Bounds on the width of the lowest band of a planar rotor in the potential −2 cos φ + 5 cos 2φ − 4 cos 6φ

A planar rotor has H = (n − g)² + V in units of its rotational constant, with V = −2 cos φ + 5 cos 2φ − 4 cos 6φ and n = −i d/dφ on functions of period 2π. A flux of g quanta threads its ring. Bound the width of the lowest band, Δ, which is the ground energy at g = ½ minus that at g = 0.

Bounds, including derived ones, are rounded outwards (lower ones down, upper ones up). The relative width of Δ's interval comes from the printed numbers.

Gauging g away makes ψ periodic at g = 0 and antiperiodic at g = ½. Let E₀ be the lowest periodic level, and E₊ and E₋ the lowest even and odd antiperiodic ones, so that Δ = min(E₊, E₋) − E₀. In z = cos φ, V = −128z⁶ + 192z⁴ − 62z² − 2z − 1. Each of these states has the sign of a known function G, so μₜ = ∫zᵗ Gψ dφ are moments of a positive measure (Handy and Bessis). Write (H − E)Gh = GR, with primes for d/dz. Then ∫GRψ = 0 for h = zᵗ is their recursion, and their Hankel minors are nonnegative.
For E₀, with G = 1 and μ₀ = 1:
  R = (z² − 1)h″ + zh′ + (−128z⁶ + 192z⁴ − 62z² − 2z − 1 − E)h
  −128μₜ₊₆ + 192μₜ₊₄ − 62μₜ₊₂ − 2μₜ₊₁ + [(t + 1)(t − 1) − E]μₜ − t(t − 1)μₜ₋₂ = 0
  μ₆ = (−1 − E − 2μ₁ − 62μ₂ + 192μ₄)/128
  μ₇ = (−Eμ₁ − 2μ₂ − 62μ₃ + 192μ₅)/128
  μ₈ = (−7 − 3E − 6μ₁ − 180μ₂ − 2Eμ₂ − 4μ₃ + 452μ₄)/256
  μ₄μ₆ − μ₅² = (−μ₄ − Eμ₄ − 2μ₁μ₄ − 62μ₂μ₄ + 192μ₄² − 128μ₅²)/128 ≥ 0
For E₊, with G = cos(φ/2) and μ₀ = 1:
  R = (z² − 1)h″ + (2z − 1)h′ + (−128z⁶ + 192z⁴ − 62z² − 2z − 0.75 − E)h
  −128μₜ₊₆ + 192μₜ₊₄ − 62μₜ₊₂ − 2μₜ₊₁ + [0.25(2t + 3)(2t − 1) − E]μₜ − tμₜ₋₁ − t(t − 1)μₜ₋₂ = 0
  μ₆ = (−3 − 4E − 8μ₁ − 248μ₂ + 768μ₄)/512
  μ₇ = (−4 + 5μ₁ − 4Eμ₁ − 8μ₂ − 248μ₃ + 768μ₅)/512
  μ₈ = (−25 − 12E − 40μ₁ − 702μ₂ − 8Eμ₂ − 16μ₃ + 1808μ₄)/1024
  μ₄μ₆ − μ₅² = (−3μ₄ − 4Eμ₄ − 8μ₁μ₄ − 248μ₂μ₄ + 768μ₄² − 512μ₅²)/512 ≥ 0
For E₋, with G = sin(φ/2) and μ₀ = 1:
  R = (z² − 1)h″ + (2z + 1)h′ + (−128z⁶ + 192z⁴ − 62z² − 2z − 0.75 − E)h
  −128μₜ₊₆ + 192μₜ₊₄ − 62μₜ₊₂ − 2μₜ₊₁ + [0.25(2t + 3)(2t − 1) − E]μₜ + tμₜ₋₁ − t(t − 1)μₜ₋₂ = 0
  μ₆ = (−3 − 4E − 8μ₁ − 248μ₂ + 768μ₄)/512
  μ₇ = (4 + 5μ₁ − 4Eμ₁ − 8μ₂ − 248μ₃ + 768μ₅)/512
  μ₈ = (−25 − 12E − 8μ₁ − 702μ₂ − 8Eμ₂ − 16μ₃ + 1808μ₄)/1024
  μ₄μ₆ − μ₅² = (−3μ₄ − 4Eμ₄ − 8μ₁μ₄ − 248μ₂μ₄ + 768μ₄² − 512μ₅²)/512 ≥ 0

An h with R > 0 contradicts this, and so excludes E. For G = 1 and E = −2,
  h = z⁸ − 0.3z⁷ − 3z⁶ + 0.3z⁵ + 2.75z⁴ + 0.2z³ − 0.32z² − 0.25z − 0.48
  h′ = 8z⁷ − 2.1z⁶ − 18z⁵ + 1.5z⁴ + 11z³ + 0.6z² − 0.64z − 0.25
  h″ = 56z⁶ − 12.6z⁵ − 90z⁴ + 6z³ + 33z² + 1.2z − 0.64
  R = −128z¹⁴ + 38.4z¹³ + 576z¹² − 96z¹¹ − 990z¹⁰ + 48.6z⁹ + 820.56z⁸ + 42.8z⁷ − 338.1z⁶ − 45.5z⁵ + 64.03z⁴ + 12.14z³ − 4.34z² − 0.74z + 0.16
R is positive for −1 < z < 1, with minimum 0.0039 at z ≈ 0.193. Here h < 0, so the local energy E + R/h is below E, and E₀ < −2.
For G = cos(φ/2) and E = −2.7,
  h = −z⁸ − 0.4z⁷ + 3.6z⁶ + 0.8z⁵ − 3.7z⁴ − 0.5z³ + 0.65z² + 0.03z + 0.688
  h′ = −8z⁷ − 2.8z⁶ + 21.6z⁵ + 4z⁴ − 14.8z³ − 1.5z² + 1.3z + 0.03
  h″ = −56z⁶ − 16.8z⁵ + 108z⁴ + 16z³ − 44.4z² − 3z + 1.3
  R = 128z¹⁴ + 51.2z¹³ − 652.8z¹² − 179.2z¹¹ + 1226.8z¹⁰ + 244.4z⁹ − 1089.95z⁸ − 171.82z⁷ + 481.556z⁶ + 64.92z⁵ − 100.419z⁴ − 11.335z³ + 8.3515z² + 0.4425z + 0.0116
R is positive for −1 < z < 1, with minimum 0.0052 at z ≈ 0.461. As h > 0 too, the local energy E + R/h exceeds E, and E₊ > −2.7 (Barta).
The table has the best bounds found as more moments are used, each with an exactly checked h. Diagonalization guides the search for E.

moments up to | E₀ | E₊ | E₋ | Δ | seconds
z⁶ | [−7.7, 8.6] | [−7.5, 8.9] | [−7.5, 8.9] | ≤ 16.6 | 0.2
z⁸ | [−6.6, 1.5] | [−6.1, 1.5] | [−6.1, 2.6] | ≤ 8.1 | 0.1
z¹⁰ | [−6.0, 1.4] | [−6.0, 1.4] | [−5.5, 1.0] | ≤ 7 | 0.1
z¹² | [−3.4, −0.7] | [−3.2, −0.7] | [−3.3, −0.2] | ≤ 2.7 | 0.2
z¹⁶ | [−2.61, −2.25] | [−2.60, −2.23] | [−2.46, −2.19] | ≤ 0.38 | 0.2
z²⁰ | [−2.436, −2.422] | [−2.4193, −2.4140] | [−2.3245, −2.314] | [0.0027, 0.0220] | 0.3
z²⁴ | [−2.42934, −2.42857] | [−2.41710, −2.41627] | [−2.3206, −2.31948] | [0.01147, 0.01307] | 0.5
z²⁸ | [−2.428969, −2.428938] | [−2.416699, −2.416668] | [−2.319997, −2.319978] | [0.012239, 0.012301] | 0.8
z³² | [−2.42895425, −2.42895373] | [−2.41668373, −2.41668361] | [−2.31998796, −2.31998755] | [0.01227000, 0.01227064] | 1

The last interval for Δ has a width of 5.2×10⁻⁵ times its midpoint. At g = ½ the ground state is even about φ = 0 in this gauge, and the first excitation energy lies in [0.09669565, 0.09669618].

The same method gives Δ as the moment of inertia is scaled, with V and the unit of energy kept.

factor | Δ
0.5 | [0.1018817, 0.1018907]
1 | [0.01227000, 0.01227064]
2 | [0.000478062, 0.000478075]
3 | [0.000031049, 0.000031125]